Interstitial ordering on the fcc lattice, with a hard core, V₇, V₈ and V₉′

The infinite fcc lattice consists of the integer points (x, y, z) with x + y + z even, with metric R² = x² + y² + z². Each site has an occupation n = 0 or 1, and H = Σ V nᵢnⱼ, counting each pair once, with couplings labelled by symmetry class. No two particles may form a pair of class 1, 2, 3, 4, 5 or 6. The particles model guest atoms in the octahedral holes of an fcc host, ignoring any lower symmetry of the host.

class | R² | example | pairs per site
1 | 2 | (0,0,0) to (1,1,0) | 6
2 | 4 | (0,0,0) to (2,0,0) | 3
3 | 6 | (0,0,0) to (2,1,1) | 12
4 | 8 | (0,0,0) to (2,2,0) | 6
5 | 10 | (0,0,0) to (3,1,0) | 12
6 | 12 | (0,0,0) to (2,2,2) | 4
7 | 14 | (0,0,0) to (3,2,1) | 24
8 | 16 | (0,0,0) to (4,0,0) | 3
9′ | 18 | (0,0,0) to (3,3,0) | 6

Bound the least energy per site E₀ at each filling θ from 0 to close packing, for (V₇, V₈, V₉′) = (4, 3, −2).

With spatial averages θ = ⟨n⟩ and P = ⟨nᵢnⱼ⟩, the energy per site is E = 24V₇P₇ + 3V₈P₈ + 6V₉′P₉′. An inequality that holds in every state of a small cluster can be averaged over all the cluster's symmetry images. That makes it a linear constraint on these moments in any configuration, periodic or not. Below, a, b, c, … are the values on a cluster's sites, in order, and brackets give the classes of their pairs. Coexisting domains of two structures attain the chord between their points (θ, E). Kanamori's method proves a chord to be E₀ by writing E minus the chord as a sum of nonnegative terms.

For (4, 3, −2), E = 96P₇ + 9P₈ − 12P₉′. A search of periodic cells suggests these structures, with moments (θ, P₇, P₈, P₉′):
I: the empty lattice; (0, 0, 0, 0); E = 0
II: particles only at (0,0,0), with periods (3,3,0), (3,0,3), (0,3,3) (27-site cell); (1/27, 0, 0, 1/27); E = −4/9
III: particles only where 4x + 5y + 2z ≡ 0 mod 20 (20-site cell); (1/20, 1/120, 1/60, 0); E = 19/20

On the 6-site cluster a (1,0,−1), b (0,1,−1), c (0,0,0), d (3,3,0), e (1,0,1), f (0,1,1) [ab, ac, ae, af, bc, be, bf, ce, cf, ef excluded; ad, bd, de, df in class 7; cd in 9′], L₁ = ⟨d(1−a)(1−b)(1−c)(1−e)(1−f)⟩ = θ − 4P₇ − P₉′ ≥ 0.
Chord I–II is exact, as E + 12θ = 12L₁ + 144P₇ + 9P₈ ≥ 0.
On the 24-site cluster a (1,0,−1), b (0,1,−1), c (2,1,−1), d (1,2,−1), e (1,−1,0), f (0,0,0), g (2,0,0), k (−1,1,0), l (1,1,0), m (0,2,0), o (2,2,0), p (0,−1,1), r (2,−1,1), s (−1,0,1), t (1,0,1), u (0,1,1), v (2,1,1), w (1,2,1), β (1,−1,2), γ (0,0,2), ζ (2,0,2), η (1,1,2), κ (0,2,2), ξ (2,2,2), add these lines, whose means follow the arrows:
  −(a + b + c + d + e + f + g + k + l + m + o + p + r + s + t + u + v + w + β + γ + ζ + η + κ + ξ) → −24θ
  aκ + aξ + bβ + bζ + bξ + cs + cβ + cγ + cκ + dp + dr + dγ + dζ + eκ + eξ + kr + kζ + kξ + mr + mβ + op + os + oβ + pξ + rκ + sξ → 26P₇
  dβ → P₉′
Over 52 allowed states the least sum is −1, so L₂ = 1 − 24θ + 26P₇ + P₉′ ≥ 0.
Chord II–III is not proved: E − ((753/7)θ − 837/161) = (2769/161)L₁ + (837/161)L₂ + (4770/161)P₇ + 9P₈ ≥ 0 falls 124/161 short, at moments (1/23, 0, 0, 1/23) for which no structure was found.
On a (2,−1,−1), b (1,0,−1), c (0,1,−1), d (−1,2,−1), e (1,−1,0), f (2,0,0), g (−1,1,0), k (0,2,0), l (0,−1,1), m (−1,0,1), o (2,1,1), p (1,2,1), r (−1,−1,2), s (0,0,2), t (1,1,2), u (2,2,2), add:
  a + d + r + u → 4θ
  −(ag + ak + am + ap + as + at + br + bu + cr + cu + de + df + dl + do + ds + dt + eu + fr + gu + kr + lu + mu + or + pr) → −24P₇
Over 64 allowed states the least sum is 0, so L₃ = θ − 6P₇ ≥ 0.
Also 3/58 − θ = (3/58)L₁ + (3/58)L₂ + (11/58)L₃, so close packing lies between 1/20 and 3/58.

A linear program at fixed θ also bounds E₀, starting from the range that the one-site moment leaves each term alone (Fréchet's inequalities). The table gives its bound at the θ of II and III as larger clusters are admitted, and the worst gap there, relative to |E| = 19/20 of III.

θ | 1/27 | 1/20 | gap
each term alone (Fréchet) | −4/9 | −3/5 | 163%
plus L on ≤ 6 sites | −4/9 | −3/5 | 163%
plus L on ≤ 16 sites | −4/9 | −3/5 | 163%
plus L on ≤ 24 sites | −4/9 | 21/55 | 60%

The searches whose results were kept took 2 s, with candidate clusters and inequalities already listed.